A strict-correlation bound on the ground state of five electrons hopping on 7 sites of a body-centred cubic lattice

A finite lattice model has five spin-½ electrons, at most two per site. With coordinates in units of 1/√3, the sites are A (0,0,0), B (1,1,1), C (3,1,1), D (2,2,2), E (1,1,3), F (1,3,3), G (2,4,4). The screened pair energy 100 exp(−r/5)/r is rounded to w = 82, 69, 44, 36, 34, 24, 14 at squared distances r² = 1, 4/3, 8/3, 11/3, 4, 19/3, 12. A pair on one site has w = 120. A uniform field, adding 25 per unit of the first coordinate, gives the rounded site energies v = A 0, B 25, C 75, D 50, E 25, F 25, G 50. With n_i counting the particles on site i, the Hamiltonian is Ĥ = T + Σ v_i n_i + W, where W is the total repulsion and T hops with amplitude −t = −20 along the bonds AB, BD, CD, DE, DF, FG. E₀ is its lowest eigenvalue.

Bounds are rounded outwards (lower ones down, upper ones up). Gaps come from the printed numbers.

The pair energies are
    A   B   C   D   E   F   G
A 120  82  36  34  36  24  14
B     120  69  82  69  44  24
C         120  82  44  34  24
D             120  82  82  44
E                 120  69  36
F                     120  82
G                         120

Upper bounds. Without hopping, the best configuration (list of occupied sites) is AACEG, with repulsion 120 + 36 + 36 + 14 + 36 + 36 + 14 + 44 + 24 + 36 = 396 and site energy 150, so E₀ ≤ 546. A trial vector from diagonalizing 735 states of least |S_z| gives E₀ ≤ 491.13, with ⟨n⟩ = A 1.82, B 0.19, C 0.24, D 0.37, E 0.66, F 0.62, G 1.09 (rounding makes them total 4.99). Gaps are relative to the 54.87 that hopping gains.

Lower bounds. For any potential u, Ĥ = (T + Σ (v_i + u_i) n_i) + (W − Σ u_i n_i). The first part describes free fermions, and is at least the sum of its lowest filled levels, which are rounded down here. The second is classical, and is at least its minimum over the 266 configurations.
1. Take u = 0. The filled levels sum to −2·14.11 + 2·1.16 + 19.01 = −6.89. The classical minimum is 384, at ACEGG. So E₀ ≥ 377.11 (gap 208%).
2. Take u = −v, which leaves bare hopping. The filled levels sum to −2·42.72 − 2·20.00 − 13.25 = −138.69. The classical minimum is 396 + 150 = 546, at AACEG. So E₀ ≥ 407.31 (gap 153%).
3. Take the mean field of the trial occupations, Σ_{j≠i} w_ij ⟨n_j⟩ + 60⟨n_i⟩, rounded and shifted: u = (8, 115, 8, 80, 49, 71, 0). The filled levels sum to 2·4.95 + 2·41.65 + 62.93 = 156.13. The classical minimum is 534 − 309 = 225, at BBCFG. So E₀ ≥ 381.13 (gap 200%).
4. Maximize over u, which is Kohn–Sham theory with the strictly correlated functional, and round: u = (59, 84, 0, 62, 47, 67, 20). The filled levels sum to 2·48.12 + 2·54.09 + 61.80 = 266.22. The classical minimum is 408 − 205 = 203, at AACFG (tied with AADEG, AAEFG, ABCFG and ABEFG). So E₀ ≥ 469.22 (gap 40%).

Before u is rounded, mixtures of the free ground states and of the classical minima share one density, A 1.73, B 0.27, C 0.41, D 0.48, E 0.59, F 0.52, G 1.00 (uncertified). The determinant of the filled levels is itself a trial state, with energy at most 505.4. The gap of 21.91 has two sources: the trial vector lies 7.42 above step 4's sum of levels and 14.49 above its classical minimum. Eight of the vector's likeliest configurations are
configuration | repulsion W | Σu | W − Σu above its minimum | probability
AAEFG | 455 | 252 | 0 | 0.222
AADEG | 450 | 247 | 0 | 0.103
AADFG | 472 | 267 | 2 | 0.089
AAEGG | 440 | 205 | 32 | 0.080
AACFG | 408 | 205 | 0 | 0.077
AACEG | 396 | 185 | 8 | 0.061
ABEFG | 480 | 277 | 0 | 0.052
AADGG | 452 | 220 | 29 | 0.034

Changing the hopping, with u optimized anew and each gap relative to that hopping's gain:
t | E₀ ≥, with u = 0 | E₀ ≥, best u | E₀ ≤ | gap
2 | 457.5 | 544.828 | 545.568 | 171%
5 | 450.8 | 538.59 | 543.20 | 165%
15 | 405.5 | 496.02 | 513.63 | 54%
20 | 377.1 | 469.22 | 491.13 | 40%
50 | 184.9 | 288.24 | 322.59 | 15%
200 | −842.8 | −721.21 | −674.07 | 3.9%